A sum of squares for two coupled anharmonic coordinates

(a) A particle in two dimensions has H = −∇² + V with V = 2x⁴ + 2x³y + 9x²y² + y⁴/4 (ħ²/2m = 1). E₀ is its lowest energy. Enclose E₀ between a sum of squares and a Gaussian.
(b) As in (a), with V = 2x⁴ + 4x³y + 9x²y² + y⁴/4.

Bounds are rounded outwards (lower ones down, upper ones up). Gaps and percentages come from the rounded numbers as printed.

(a) For any real vector field W, H = ΣAᵢ†Aᵢ + U with Aᵢ = ∂ᵢ + Wᵢ and U = V + div W − |W|². So E₀ ≥ min U.

W = (2x/3, 2y/3) has div W = 4/3 and |W|² = 4x²/9 + 4y²/9, so
  U = 2x⁴ + 2x³y + 9x²y² + y⁴/4 − 4x²/9 − 4y²/9 + 4/3
    = 2(x² + xy/2 + y²/4 − 1/9)² + (1/8)(−2xy + y² − 4/3)² + 7(xy − 2/63)² + 68/63
and E₀ ≥ 68/63 > 1.07.

W = (5x/3, y) has div W = 8/3 and |W|² = 25x²/9 + y², so
  U = 2x⁴ + 2x³y + 9x²y² + y⁴/4 − 25x²/9 − y² + 8/3
    = 2(x² + xy/2 + y²/3 − 25/36)² + (1/36)(−12xy + y² − 4/3)² + (19/6)(xy + 3/38)² + 1117/684
and E₀ ≥ 1117/684 > 1.63.

Upper bound. Let ψ² be Gaussian with covariance C = [[α, κ], [κ, β]] and mean 0, so that its kinetic energy is tr C⁻¹/4. Here ⟨V⟩ = 6α² + 6ακ + 9αβ + 18κ² + 3β²/4. With α = 1/5, β = 2/5 and κ = 0, E₀ ≤ (5/4 + 5/8) + (6/25 + 18/25 + 3/25) = 591/200 < 2.96.

So 1.63 ≤ E₀ ≤ 2.96, a gap of 47% of the zero-point energy. Numerically (uncertified) E₀ ≈ 2.828. On the same scale the lower bounds 1.07 and 1.63 miss it by 62% and 42%, and the upper by 4.7%.

(b) W = (2x/3, 2y/3) has div W = 4/3 and |W|² = 4x²/9 + 4y²/9, so
  U = 2x⁴ + 4x³y + 9x²y² + y⁴/4 − 4x²/9 − 4y²/9 + 4/3
    = 2(x² + xy − 1/9)² + (1/4)(y² − 8/9)² + 7(xy + 2/63)² + 626/567
and E₀ ≥ 626/567 > 1.10.

W = (5x/4, 3y/4) has div W = 2 and |W|² = 25x²/16 + 9y²/16, so
  U = 2x⁴ + 4x³y + 9x²y² + y⁴/4 − 25x²/16 − 9y²/16 + 2
    = 2(x² + xy + y²/4 − 25/64)² + (1/8)(−4xy + y² − 11/16)² + 4(xy + 7/64)² + 813/512
and E₀ ≥ 813/512 > 1.58.

Upper bound. Here ⟨V⟩ = 6α² + 12ακ + 9αβ + 18κ² + 3β²/4. With α = 1/4, β = 1/4 and κ = −1/40, E₀ ≤ (100/99 + 100/99) + (3/8 − 3/40 + 459/800 + 3/64) < 2.95.

So 1.58 ≤ E₀ ≤ 2.95, a gap of 49% of the zero-point energy. Numerically (uncertified) E₀ ≈ 2.795. On the same scale the lower bounds 1.10 and 1.58 miss it by 61% and 43%, and the upper by 5.5%.